Order of two Bloch levels at k = (1/2, 1/2, 0) in a body-centred orthorhombic lattice with space group Ibam

A particle in the infinite continuum has H = −∇² + V, with

V = −0.4 C₁ + 0.6 C₂ + 0.3 C₃
C₁ = cos x cos y
C₂ = cos x cos y cos 2z
C₃ = sin 2x sin y cos z

The coordinates are the phases bᵢ·r of the conventional cell's reciprocal basis, so ∇² = ∂x² + 1.5∂y² + 0.5∂z², with energies in units of ħ²b₁²/2m. Reciprocal vectors G = (h, j, l) have integer entries with h + j + l even, and |G|² = h² + 1.5j² + 0.5l².

At Bloch vector k = (1/2, 1/2, 0), sector A is even under (x, y, z) → (x, y, −z) and (−x, −y, −z). Sector B is even under (x, y, −z), and odd under (−x, −y, −z). Bound their lowest levels, E_A and E_B, and Δ = E_B − E_A.

Bounds are rounded outwards (lower ones down, upper ones up). Percentages and bounds on Δ come from the printed numbers.

Term by term V ≥ −(0.4×1 + 0.6×1 + 0.3×1) = −1.3, and subdividing the cell proves V ≥ v = −1.01.

Sector A has symmetrized waves of kinetic energy 0.625, 1.125, 2.625, …, of which 20 are needed.

function | kinetic energy t | mean square
f₁ = cos(x/2 + y/2) | 0.625 | 1/2
f₂ = cos(3x/2 − y/2) | 2.625 | 1/2
f₃ = cos(x/2 + y/2) cos 2z | 2.625 | 1/4
f₄ = cos(3x/2 + y/2) cos z | 3.125 | 1/4
f₅ = cos(x/2 − 3y/2) | 3.625 | 1/2
f₆ = cos(3x/2 − y/2) cos 2z | 4.625 | 1/4
f₇ = cos(3x/2 + 3y/2) | 5.625 | 1/2
f₈ = cos(x/2 − 3y/2) cos 2z | 5.625 | 1/4
f₉ = cos(3x/2 − 3y/2) cos z | 6.125 | 1/4
f₁₀ = cos(5x/2 − y/2) cos z | 7.125 | 1/4
f₁₁ = cos(3x/2 + y/2) cos 3z | 7.125 | 1/4
f₁₂ = cos(3x/2 + 3y/2) cos 2z | 7.625 | 1/4
f₁₃ = cos(x/2 + y/2) cos 4z | 8.625 | 1/4
f₁₄ = cos(5x/2 + 3y/2) cos z | 10.125 | 1/4
f₁₅ = cos(3x/2 − 3y/2) cos 3z | 10.125 | 1/4
f₁₆ = cos(3x/2 − y/2) cos 4z | 10.625 | 1/4
f₁₇ = cos(5x/2 − y/2) cos 3z | 11.125 | 1/4
f₁₈ = cos(x/2 − 3y/2) cos 4z | 11.625 | 1/4
f₁₉ = cos(3x/2 + 3y/2) cos 4z | 13.625 | 1/4
f₂₀ = cos(5x/2 + 3y/2) cos 3z | 14.125 | 1/4

C₁f₁ = (1/4) f₁ + (1/4) f₂ + (1/4) f₅ + (1/4) f₇
C₂f₁ = (1/4) f₃ + (1/4) f₆ + (1/4) f₈ + (1/4) f₁₂
C₃f₁ = −(1/4) f₄ + (1/4) f₉ + (1/4) f₁₀ − (1/4) f₁₄
Vf₁ = −0.1 f₁ − 0.1 f₂ + 0.15 f₃ − 0.075 f₄ − 0.1 f₅ + 0.15 f₆ − 0.1 f₇ + 0.15 f₈ + 0.075 f₉ + 0.075 f₁₀ + 0.15 f₁₂ − 0.075 f₁₄
C₁f₃ = (1/4) f₃ + (1/4) f₆ + (1/4) f₈ + (1/4) f₁₂
C₂f₃ = (1/8) f₁ + (1/8) f₂ + (1/8) f₅ + (1/8) f₇ + (1/8) f₁₃ + (1/8) f₁₆ + (1/8) f₁₈ + (1/8) f₁₉
C₃f₃ = −(1/8) f₄ + (1/8) f₉ + (1/8) f₁₀ − (1/8) f₁₁ − (1/8) f₁₄ + (1/8) f₁₅ + (1/8) f₁₇ − (1/8) f₂₀
Vf₃ = 0.075 f₁ + 0.075 f₂ − 0.1 f₃ − 0.0375 f₄ + 0.075 f₅ − 0.1 f₆ + 0.075 f₇ − 0.1 f₈ + 0.0375 f₉ + 0.0375 f₁₀ − 0.0375 f₁₁ − 0.1 f₁₂ + 0.075 f₁₃ − 0.0375 f₁₄ + 0.0375 f₁₅ + 0.075 f₁₆ + 0.0375 f₁₇ + 0.075 f₁₈ + 0.075 f₁₉ − 0.0375 f₂₀

So f₁ has energy θ = 0.625 − 0.1 = 0.525, and squared couplings (after normalization) w₂ = 0.1² = 0.01, w₃ = 0.15²/2 = 0.01125, w₄ = 0.075²/2 = 0.0028125, w₅ = 0.1² = 0.01, w₆ = 0.15²/2 = 0.01125, w₇ = 0.1² = 0.01, w₈ = 0.15²/2 = 0.01125, w₉ = 0.075²/2 = 0.0028125, w₁₀ = 0.075²/2 = 0.0028125, w₁₂ = 0.15²/2 = 0.01125 and w₁₄ = 0.075²/2 = 0.0028125. Orthogonal to f₁ and f₃, H ≥ t + v ≥ 1.125 − 1.01 = 0.115. So E = 0.114 is a lower bound if the Schur complement of H − E on f₁ and f₃ is nonnegative. Each other function lowers that by at most the product of its couplings over t + v − E, which leaves 1/2 × [[a, b], [b, c]], with
a = 0.411 − 0.01/1.501 − 0.0028125/2.001 − 0.01/2.501 − 0.01125/3.501 − 0.02125/4.501 − 0.0028125/5.001 − 0.0028125/6.001 − 0.01125/6.501 − 0.0028125/9.001 ≥ 0.3879
c = 1.2055 − 0.005625/1.501 − (9/12800)/2.001 − 0.005625/2.501 − 0.005/3.501 − 0.010625/4.501 − (9/12800)/5.001 − (9/6400)/6.001 − 0.005/6.501 − 0.0028125/7.501 − (9/6400)/9.001 − 0.0028125/9.501 − (9/12800)/10.001 − 0.0028125/10.501 − 0.0028125/12.501 − (9/12800)/13.001 ≥ 1.1927
|b| = |0.075 + 0.0075/1.501 − (9/6400)/2.001 + 0.0075/2.501 + 0.0075/3.501 + 0.015/4.501 − (9/6400)/5.001 − (9/6400)/6.001 + 0.0075/6.501 − (9/6400)/9.001| ≤ 0.0883
As a > 0 and ac ≥ b², E_A ≥ 0.114. From above, f₁ + u f₃ has energy (0.525 + 0.15 u + 1.2625 u²)/(1 + 0.5 u²), and u = −0.075 gives E_A ≤ 0.520.

Sector B starts at t = 0.625, 1.125, 2.625, …, of which 20 are needed.

function | t | mean square
g₁ = sin(x/2 + y/2) | 0.625 | 1/2
g₂ = sin(3x/2 − y/2) | 2.625 | 1/2
g₃ = sin(x/2 + y/2) cos 2z | 2.625 | 1/4
g₄ = sin(3x/2 + y/2) cos z | 3.125 | 1/4
g₅ = sin(x/2 − 3y/2) | 3.625 | 1/2
g₆ = sin(3x/2 − y/2) cos 2z | 4.625 | 1/4
g₇ = sin(3x/2 + 3y/2) | 5.625 | 1/2
g₈ = sin(x/2 − 3y/2) cos 2z | 5.625 | 1/4
g₉ = sin(3x/2 − 3y/2) cos z | 6.125 | 1/4
g₁₀ = sin(5x/2 − y/2) cos z | 7.125 | 1/4
g₁₁ = sin(3x/2 + y/2) cos 3z | 7.125 | 1/4
g₁₂ = sin(3x/2 + 3y/2) cos 2z | 7.625 | 1/4
g₁₃ = sin(x/2 + y/2) cos 4z | 8.625 | 1/4
g₁₄ = sin(5x/2 + 3y/2) cos z | 10.125 | 1/4
g₁₅ = sin(3x/2 − 3y/2) cos 3z | 10.125 | 1/4
g₁₆ = sin(3x/2 − y/2) cos 4z | 10.625 | 1/4
g₁₇ = sin(5x/2 − y/2) cos 3z | 11.125 | 1/4
g₁₈ = sin(x/2 − 3y/2) cos 4z | 11.625 | 1/4
g₁₉ = sin(3x/2 + 3y/2) cos 4z | 13.625 | 1/4
g₂₀ = sin(5x/2 + 3y/2) cos 3z | 14.125 | 1/4

C₁g₁ = −(1/4) g₁ + (1/4) g₂ − (1/4) g₅ + (1/4) g₇
C₂g₁ = −(1/4) g₃ + (1/4) g₆ − (1/4) g₈ + (1/4) g₁₂
C₃g₁ = (1/4) g₄ − (1/4) g₉ + (1/4) g₁₀ − (1/4) g₁₄
Vg₁ = 0.1 g₁ − 0.1 g₂ − 0.15 g₃ + 0.075 g₄ + 0.1 g₅ + 0.15 g₆ − 0.1 g₇ − 0.15 g₈ − 0.075 g₉ + 0.075 g₁₀ + 0.15 g₁₂ − 0.075 g₁₄
C₁g₃ = −(1/4) g₃ + (1/4) g₆ − (1/4) g₈ + (1/4) g₁₂
C₂g₃ = −(1/8) g₁ + (1/8) g₂ − (1/8) g₅ + (1/8) g₇ − (1/8) g₁₃ + (1/8) g₁₆ − (1/8) g₁₈ + (1/8) g₁₉
C₃g₃ = (1/8) g₄ − (1/8) g₉ + (1/8) g₁₀ + (1/8) g₁₁ − (1/8) g₁₄ − (1/8) g₁₅ + (1/8) g₁₇ − (1/8) g₂₀
Vg₃ = −0.075 g₁ + 0.075 g₂ + 0.1 g₃ + 0.0375 g₄ − 0.075 g₅ − 0.1 g₆ + 0.075 g₇ + 0.1 g₈ − 0.0375 g₉ + 0.0375 g₁₀ + 0.0375 g₁₁ − 0.1 g₁₂ − 0.075 g₁₃ − 0.0375 g₁₄ − 0.0375 g₁₅ + 0.075 g₁₆ + 0.0375 g₁₇ − 0.075 g₁₈ + 0.075 g₁₉ − 0.0375 g₂₀

Here θ = 0.625 + 0.1 = 0.725, and w₂ = 0.1² = 0.01, w₃ = 0.15²/2 = 0.01125, w₄ = 0.075²/2 = 0.0028125, w₅ = 0.1² = 0.01, w₆ = 0.15²/2 = 0.01125, w₇ = 0.1² = 0.01, w₈ = 0.15²/2 = 0.01125, w₉ = 0.075²/2 = 0.0028125, w₁₀ = 0.075²/2 = 0.0028125, w₁₂ = 0.15²/2 = 0.01125 and w₁₄ = 0.075²/2 = 0.0028125. Keeping g₁ and g₃, with E = 0.114 below 1.125 − 1.01:
a = 0.611 − 0.01/1.501 − 0.0028125/2.001 − 0.01/2.501 − 0.01125/3.501 − 0.02125/4.501 − 0.0028125/5.001 − 0.0028125/6.001 − 0.01125/6.501 − 0.0028125/9.001 ≥ 0.5879
c = 1.3055 − 0.005625/1.501 − (9/12800)/2.001 − 0.005625/2.501 − 0.005/3.501 − 0.010625/4.501 − (9/12800)/5.001 − (9/6400)/6.001 − 0.005/6.501 − 0.0028125/7.501 − (9/6400)/9.001 − 0.0028125/9.501 − (9/12800)/10.001 − 0.0028125/10.501 − 0.0028125/12.501 − (9/12800)/13.001 ≥ 1.2927
|b| = |−0.075 + 0.0075/1.501 − (9/6400)/2.001 + 0.0075/2.501 + 0.0075/3.501 + 0.015/4.501 − (9/6400)/5.001 − (9/6400)/6.001 + 0.0075/6.501 − (9/6400)/9.001| ≤ 0.0618
As a > 0 and ac ≥ b², E_B ≥ 0.114. From above, g₁ + u g₃ has energy (0.725 − 0.15 u + 1.3625 u²)/(1 + 0.5 u²), and u = 0.075 gives E_B ≤ 0.720.

So far −0.406 ≤ Δ ≤ 0.606, which leaves the order open. Now let P project on a sector's n functions of least kinetic energy, listed above or not. Ritz's upper bound ignores the rest. Schur's lower bound keeps the couplings to them, but lowers V to −1.01 among them. Aronszajn's lowers W = V + 1.01 ≥ 0 to WP(PWP)⁻¹PW, and also bounds the second level, which Temple's inequality needs.

sector | n | Ritz (upper) | Schur | Aronszajn | Temple | (upper − best lower)/splitting | time
A | 1 | 0.53 | 0.11 | 0.11 | no bound | 206% | 4 ms
A | 4 | 0.515 | 0.493 | 0.494 | 0.388 | 10% | 4 ms
A | 9 | 0.5061 | 0.4964 | 0.4966 | 0.4271 | 4.7% | 6 ms
A | 21 | 0.49838 | 0.49803 | 0.49803 | 0.49321 | 0.17% | 8 ms
A | 47 | 0.4980674 | 0.4980648 | 0.4980648 | 0.4979950 | 0.0013% | 12 ms
B | 1 | 0.73 | 0.11 | 0.11 | no bound | 304% | 5 ms
B | 4 | 0.715 | 0.696 | 0.697 | 0.576 | 8.8% | 4 ms
B | 9 | 0.7083 | 0.7003 | 0.7004 | 0.6220 | 3.9% | 6 ms
B | 21 | 0.70208 | 0.70169 | 0.70169 | 0.69470 | 0.19% | 7 ms
B | 47 | 0.7017371 | 0.7017350 | 0.7017350 | 0.7016600 | 0.0010% | 12 ms

Hence 0.2036676 ≤ Δ ≤ 0.2036723, and A is lower. Among all the levels at this k (uncertified), E_A is band 1 and E_B is band 2.

First-order perturbation theory gives Δ = 0.2. Second order gives 0.525 − 0.02125/2 − 0.0028125/2.5 − 0.01/3 − 0.01125/4 − 0.02125/5 − 0.0028125/5.5 − 0.0028125/6.5 − 0.01125/7 − 0.0028125/9.5 ≈ 0.5000 for A, which is provably too high, by about 0.95% of |Δ|. For B it gives 0.725 − 0.02125/2 − 0.0028125/2.5 − 0.01/3 − 0.01125/4 − 0.02125/5 − 0.0028125/5.5 − 0.0028125/6.5 − 0.01125/7 − 0.0028125/9.5 ≈ 0.7000, which is provably too low, by about 0.85% of |Δ|.

Against E_A ≈ 0.49806, at n = 9 the Ritz value, 0.50604, is 0.00798 too high and the Schur bound, 0.49641, is 0.00165 too low. The omitted part of the state has mean kinetic energy 6.2 and mean potential −0.1 (uncertified), where the bound assumes −1.01. Giving every omitted function the least of their kinetic energies, 5.625, makes the Schur bound 0.49481, which multiplies its error by 2.0. Using the floor −1.3 instead makes the Schur bound 0.49576, which multiplies its error by 1.4.